At which order in the interaction does each density-matrix bound fail? Cyclopropanone (C₃H₄O) with C2–C3 at 2.2 Å, (8e, 7o)

The model geometry is C2v, with these bond lengths in Å: C1–O 1.19; C1–C2, C1–C3 1.46; C2–C3 1.54; C2–H1, C2–H2, C3–H3, C3–H4 1.08. Angle: H1–C2–C3 118°. Dihedrals: C1–C2–C3–H3 −108°, O–C1–C2–C3 180°. From there C2–C3 is set to 2.2 Å, with the other exactly given coordinates fixed. H is the Coulomb Hamiltonian of 8 electrons in the 7 active orbitals of a ¹A₁ CASSCF/6-31G solution, with 11 inner orbitals (5 a₁, 1 a₂, 1 b₁, 4 b₂) kept full. The orbitals listed are the canonical Hartree–Fock orbitals of this H. This finite model is defined by its integrals in double precision, and its lower bounds say nothing about the continuum.

Orbitals (C2v labels; main atomic weights):
1 (a₁): σ(C1–O); O 2s 62%, C1 2p 27%
2 (a₁): on O; O 2p 68%, O 2s 20%
3 (b₁): π(C1–O); O 2p 63%, C1 2p 35%
4 (a₁): mixed; C2/C3 2p 95%
5 (b₂): σ*(C2–C3); C2/C3 2p 96%
6 (b₁): π*(C1–O); C1 2p 58%, O 2p 35%
7 (a₁): σ*(C1–O); C1 2p 26%, C1 2s 25%, O 2p 23%, non-valence 11%

The determinant Φ with occupations |2222000⟩ lies at −190.5535 hartree. E is H's lowest singlet eigenvalue, in millihartree (mEh) from there, and −E will be called the correlation energy. Now let F be Φ's Fock operator and H(λ) = F + λ(H − F), with integrals again in double precision. E(λ) is its lowest singlet eigenvalue minus ⟨Φ|H(λ)|Φ⟩. How do the lower bounds on E(λ)/λ² depend on λ?

Energy bounds are rounded outwards (lower ones down, upper ones up). The gaps and percentages that follow come from the printed numbers, and are rounded up where marked ≤.

⟨H⟩ is linear in the one- and two-electron density matrices (the moments), so its minimum under conditions that every state obeys is a lower bound, here certified in interval arithmetic. The minimizing moments are called the optimum. With annihilators a, occupations n = a†a and their total N, ⟨B†B⟩ ≥ 0 for any linear combination B of monomials aa (D), a†a† (Q) or a†a (G). For aaa (T1) or a†aa (T2), the three-electron terms cancel in ⟨B†B + BB†⟩ ≥ 0. The moments are spin-invariant, and obey the sum rules ⟨X(N − 8)⟩ = ⟨XS_z⟩ = 0 for X = 1 or a†a.

The orbital energies are −1382, −685, −524, −321, 91, 291, 1008 mEh. As λ → 0, E/λ² tends to the MP2 energy. In it, moving electrons i,j → a,b gives −c(x² + y² − xy)/Δ, with the repulsion integrals x = (i,a|j,b) and y = (i,b|j,a), the rise Δ in orbital energies, and c = 1, 2 or 4 orderings of the indices. The largest terms are:
4,4 → 5,5: (4,5|4,5) = 156, so −156²/824 = −29.5
3,3 → 6,6: (3,6|3,6) = 189, so −189²/1630 = −21.9
2,3 → 6,7: (2,6|3,7) = −11 and (2,7|3,6) = −115, so −4×(11² + 115² − 11×115)/2508 = −19.3
1,3 → 6,7: (1,6|3,7) = −26 and (1,7|3,6) = −99, so −4×(26² + 99² − 26×99)/3205 = −9.9
2,2 → 7,7: (2,7|2,7) = 126, so −126²/3386 = −4.7
1,1 → 7,7: (1,7|1,7) = 117, so −117²/4780 = −2.9
1,2 → 7,7: (1,7|2,7) = 75, so −2×75²/4083 = −2.8
From unrounded integrals, all terms add up to −95.82 (uncertified).

Bounds on E/λ², from above by the numerically exact full-CI state Ψ, with each gap as a share of that correlation energy. Pauli caps each spin orbital at one electron, and – was not solved.
λ | weight of Φ | upper | D+Pauli | DQ | DG | DQG | DQG+T1 | DQG+T1+T2
1/32 | 0.99994 | −96.711 | −61881 (63885%) | −331 (242%) | −101.73 (5.2%) | −97.708 (1.0%) | −96.930 (0.23%) | –
1/16 | 0.99973 | −97.627 | −31531 (32197%) | −329 (237%) | −102.71 (5.2%) | −98.627 (1.0%) | −97.848 (0.23%) | –
1/8 | 0.9989 | −99.5368 | −16354 (16330%) | −326 (228%) | −104.77 (5.3%) | −100.556 (1.0%) | −99.766 (0.23%) | −99.5370 (≤ 0.00021%)
1/4 | 0.9949 | −103.6900 | −8778 (8366%) | −321 (210%) | −109.31 (5.4%) | −104.808 (1.1%) | −103.967 (0.27%) | −103.6906 (0.00058%)
1/2 | 0.9738 | −113.6298 | −5082 (4372%) | −309.5 (172%) | −120.40 (6.0%) | −115.187 (1.4%) | −114.126 (0.44%) | −113.6351 (0.0047%)
1 | 0.822 | −142.2708 | −3316 (2231%) | −340.9 (140%) | −153.77 (8.1%) | −145.72 (2.4%) | −143.767 (1.1%) | −142.3685 (0.069%)
2 | 0.209 | −215.019 | −2171 (910%) | −777 (261%) | −259.0 (20%) | −224.50 (4.4%) | −219.24 (2.0%) | −215.993 (0.45%)
−1/2 | 0.9887 | −84.1179 | −8027 (9443%) | −367 (336%) | −88.76 (5.5%) | −85.886 (2.1%) | −84.663 (0.65%) | −84.1209 (0.0036%)
−1 | 0.966 | −75.6890 | −4731 (6151%) | −445 (488%) | −80.76 (6.7%) | −79.02 (4.4%) | −77.235 (2.0%) | −75.7112 (0.029%)
seconds at λ = 1 | – | – | 0.03 | 0.04 | 0.06 | 0.08 | 0.1 | 0.8

If a gap in E goes as λᵖ, then doubling λ multiplies the gap in E/λ² by 2ᵖ⁻².
conditions | λ | p
D+Pauli | 1/32 to 1/16 | 2 + log₂(31433.373/61784.289) = 1.0
DQ | 1/32 to 1/16 | 2 + log₂(231.373/234.289) = 2.0
DG | 1/32 to 1/16 | 2 + log₂(5.083/5.019) = 2.0
DQG | 1/32 to 1/16 | 2 + log₂(1.000/0.997) = 2.0
DQG+T1 | 1/32 to 1/16 | 2 + log₂(0.221/0.219) = 2.0
DQG+T1+T2 | 1/2 to 1 | 2 + log₂(0.0977/0.0053) = 6.2
To judge by these couplings: D+Pauli fails already at first order; DQ, DG, DQG and DQG+T1 get the second-order (MP2) term wrong; DQG+T1+T2 has an error that falls much faster than λ².

An eigenvalue is the least value of a condition's mean square over B with coefficients of norm 1. These are uncertified, like the moments below (– if above −10⁻⁵).
λ | 1/8 | 1/4 | 1/2 | 1 | 2 | −1/2 | −1
G at the DQ optimum | −0.011 | −0.040 | −0.14 | −0.47 | −1.7 | −0.18 | −0.67
T1 at the DQG optimum | −0.00002 | −0.00006 | −0.00040 | −0.0038 | −0.059 | −0.00037 | −0.0024
T2 at the DQG optimum | −0.00003 | −0.00010 | −0.00084 | −0.0069 | −0.11 | −0.0012 | −0.0042

At λ = 1/4, the DQ optimum violates G, for example on orbitals 4 [mixed] and 5 [σ*(C2–C3)]. Take B₁ = a†₅↓a₄↓ and B₂ = a†₄↑a₅↑.
rounded mean of | Ψ | DQ
B₁†B₁ = n₄↓(1−n₅↓) = n₄↓ − n₄↓n₅↓ | 0.997 | 0.991
B₂†B₂ = (1−n₄↑)n₅↑ = n₅↑ − n₄↑n₅↑ | 0.003 | −0.002
B₁†B₂ = a†₄↓a₅↓a†₄↑a₅↑ = a†₄↑a†₄↓a₅↓a₅↑ | −0.055 | −0.077
The last column's −0.002 for B₂ is already impossible, and the cross term makes it worse. For B = B₁ + 8B₂, ⟨B†B⟩ = 0.991 − 64×0.002 − 16×0.077 = −0.369, against 0.309 in Ψ.

At λ = 1/4, the DQG optimum violates T1, for example on orbitals 2 [on O], 4 [mixed] and 5 [σ*(C2–C3)]. For B = a₅↑a₄↑a₂↑ (braces are anticommutators), {B†, B} = n₂↑n₄↑n₅↑ + (1−n₂↑)(1−n₄↑)(1−n₅↑) = 1 − n₂↑ − n₄↑ − n₅↑ + n₂↑n₄↑ + n₂↑n₅↑ + n₄↑n₅↑ has the rounded mean 0.00000 in Ψ, but −0.00003 in that optimum.

At λ = 1/4, the DQG optimum violates T2, for example on orbitals 2 [on O], 4 [mixed], 5 [σ*(C2–C3)] and 7 [σ*(C1–O)]. Take B₁ = a†₇↑a₅↑a₂↑ and B₂ = a†₇↑a₅↑a₄↑.
rounded mean of | Ψ | DQG
{B₁†, B₁} = n₂↑n₅↑(1−n₇↑) + (1−n₂↑)(1−n₅↑)n₇↑ = n₇↑ + n₂↑n₅↑ − n₂↑n₇↑ − n₅↑n₇↑ | 0.003457 | 0.003341
{B₂†, B₂} = n₄↑n₅↑(1−n₇↑) + (1−n₄↑)(1−n₅↑)n₇↑ | 0.000049 | −0.000003
{B₁†, B₂} = [n₅↑(1−n₇↑) − (1−n₅↑)n₇↑]a†₂↑a₄↑ = (n₅↑ − n₇↑)a†₂↑a₄↑ | 0.000340 | 0.000320
The last column's −0.000003 for B₂ is already impossible, and the cross term makes it worse. For B = B₁ − 7B₂, ⟨B†B + BB†⟩ = 0.003341 − 49×0.000003 − 14×0.000320 = −0.001286, against 0.001098 in Ψ.

At λ = 2, the DQ optimum violates G, for example on orbitals 1 [σ(C1–O)], 5 [σ*(C2–C3)] and 7 [σ*(C1–O)]. Take B₁ = a†₁↑a₅↓ and B₂ = a†₇↑a₅↓.
rounded mean of | Ψ | DQ
B₁†B₁ = (1−n₁↑)n₅↓ = n₅↓ − n₁↑n₅↓ | 0.020 | 0.005
B₂†B₂ = n₅↓(1−n₇↑) = n₅↓ − n₅↓n₇↑ | 0.580 | −0.131
B₁†B₂ = −n₅↓a†₇↑a₁↑ | 0.013 | 0.403
The last column's −0.131 for B₂ is already impossible, and the cross term makes it worse. For B = B₁ − B₂, ⟨B†B⟩ = 0.005 − 0.131 − 2×0.403 = −0.932, against 0.574 in Ψ.

At λ = −1, the DG optimum violates Q, for example on orbitals 3 [π(C1–O)] and 6 [π*(C1–O)]. Take B₁ = a†₆↑a†₆↓ and B₂ = a†₃↑a†₃↓.
rounded mean of | Ψ | DG
B₁†B₁ = (1−n₆↑)(1−n₆↓) = 1 − n₆↑ − n₆↓ + n₆↑n₆↓ | 0.9813 | 0.9810
B₂†B₂ = (1−n₃↑)(1−n₃↓) = 1 − n₃↑ − n₃↓ + n₃↑n₃↓ | 0.0083 | 0.0076
B₁†B₂ = a₆↓a₆↑a†₃↑a†₃↓ = a†₃↑a†₃↓a₆↓a₆↑ | 0.0897 | 0.0946
In the last column the cross term's size exceeds the Cauchy–Schwarz limit √(0.9810×0.0076) = 0.0863. For B = B₁ − 9B₂, ⟨B†B⟩ = 0.9810 + 81×0.0076 − 18×0.0946 = −0.1062, against 0.0390 in Ψ.

The DQ gap is 17 times the DG gap with repulsion (λ = 1), and 73 times it with attraction (λ = −1).